Supersymmetric fermions on a graph of six sites and ten bonds

Spinless fermions may not occupy both ends of a bond, and the bonds are 1–2, 1–3, 2–3, 2–4, 2–5, 3–4, 3–5, 3–6, 4–6, 5–6. Pᵢ projects on the states with all neighbours of i empty, and H = Σᵢ λᵢ²Pᵢ + Σ λᵢλⱼ(Pᵢc†ᵢcⱼPⱼ + h.c.), the second sum over bonds. Find the lowest eigenvalue E₀, and the particle numbers N at which it occurs, for
  (a) λ = (2, 2, 3, 3, 3, 3)
  (b) λ = (3, 1, 2, 1, 1, 2)
  (c) λ = (3, 1, 3, 1, 1, 1)
  (d) λ = (1, 1, 1, 1, 1, 1)

(a) Q = Σ λᵢcᵢPᵢ has Q² = 0 and QQ† + Q†Q = H. So H ≥ 0, and Q pairs every state of positive energy with one of the other parity. Counting configurations by N gives Witten's index 1 − 6 + 5 − 1 = −1, so E₀ = 0. With kets listing the occupied sites, created in ascending order, Q|i⟩ = λᵢ|∅⟩ and
  Q|14⟩ = −3|1⟩ + 2|4⟩; Q|15⟩ = −3|1⟩ + 2|5⟩; Q|16⟩ = −3|1⟩ + 2|6⟩; Q|26⟩ = −3|2⟩ + 2|6⟩; Q|45⟩ = −3|4⟩ + 3|5⟩
  Q|145⟩ = 3|14⟩ − 3|15⟩ + 2|45⟩
On N = 1 to 3, Q has the ranks 1, 4, 1, whatever the λ, as rescaling each ket by the product of its λᵢ shows. A sector has as many zero-energy states as configurations, minus the ranks of Q into it and out of it. At N = 1 the number of zero-energy states is 6 − 1 − 4 = 1, namely 6|1⟩ + 6|2⟩ − 35|3⟩ + 9|4⟩ + 9|5⟩ + 9|6⟩. On that state Q gives the coefficients 12 + 12 − 105 + 27 + 27 + 27 on |∅⟩, and Q† gives −18 + 18 on |14⟩, −18 + 18 on |15⟩, −18 + 18 on |16⟩, −18 + 18 on |26⟩, −27 + 27 on |45⟩. All these sums vanish. So E₀ = 0, and it occurs only at N = 1.

(b) Now
  Q|14⟩ = −|1⟩ + 3|4⟩; Q|15⟩ = −|1⟩ + 3|5⟩; Q|16⟩ = −2|1⟩ + 3|6⟩; Q|26⟩ = −2|2⟩ + |6⟩; Q|45⟩ = −|4⟩ + |5⟩
  Q|145⟩ = |14⟩ − |15⟩ + 3|45⟩
On N = 1 to 3, Q has the ranks 1, 4, 1. At N = 1 the number of zero-energy states is 6 − 1 − 4 = 1, namely 3|1⟩ + |2⟩ − 8|3⟩ + |4⟩ + |5⟩ + 2|6⟩. On that state Q gives the coefficients 9 + 1 − 16 + 1 + 1 + 4 on |∅⟩, and Q† gives −3 + 3 on |14⟩, −3 + 3 on |15⟩, −6 + 6 on |16⟩, −2 + 2 on |26⟩, −1 + 1 on |45⟩. All these sums vanish. So E₀ = 0, and it occurs only at N = 1.

(c) Now
  Q|14⟩ = −|1⟩ + 3|4⟩; Q|15⟩ = −|1⟩ + 3|5⟩; Q|16⟩ = −|1⟩ + 3|6⟩; Q|26⟩ = −|2⟩ + |6⟩; Q|45⟩ = −|4⟩ + |5⟩
  Q|145⟩ = |14⟩ − |15⟩ + 3|45⟩
On N = 1 to 3, Q has the ranks 1, 4, 1. At N = 1 the number of zero-energy states is 6 − 1 − 4 = 1, namely 9|1⟩ + 3|2⟩ − 13|3⟩ + 3|4⟩ + 3|5⟩ + 3|6⟩. On that state Q gives the coefficients 27 + 3 − 39 + 3 + 3 + 3 on |∅⟩, and Q† gives −9 + 9 on |14⟩, −9 + 9 on |15⟩, −9 + 9 on |16⟩, −3 + 3 on |26⟩, −3 + 3 on |45⟩. All these sums vanish. So E₀ = 0, and it occurs only at N = 1.

(d) Now
  Q|14⟩ = −|1⟩ + |4⟩; Q|15⟩ = −|1⟩ + |5⟩; Q|16⟩ = −|1⟩ + |6⟩; Q|26⟩ = −|2⟩ + |6⟩; Q|45⟩ = −|4⟩ + |5⟩
  Q|145⟩ = |14⟩ − |15⟩ + |45⟩
On N = 1 to 3, Q has the ranks 1, 4, 1. At N = 1 the number of zero-energy states is 6 − 1 − 4 = 1, namely |1⟩ + |2⟩ − 5|3⟩ + |4⟩ + |5⟩ + |6⟩. On that state Q gives the coefficients 1 + 1 − 5 + 1 + 1 + 1 on |∅⟩, and Q† gives −1 + 1 on |14⟩, −1 + 1 on |15⟩, −1 + 1 on |16⟩, −1 + 1 on |26⟩, −1 + 1 on |45⟩. All these sums vanish. So E₀ = 0, and it occurs only at N = 1.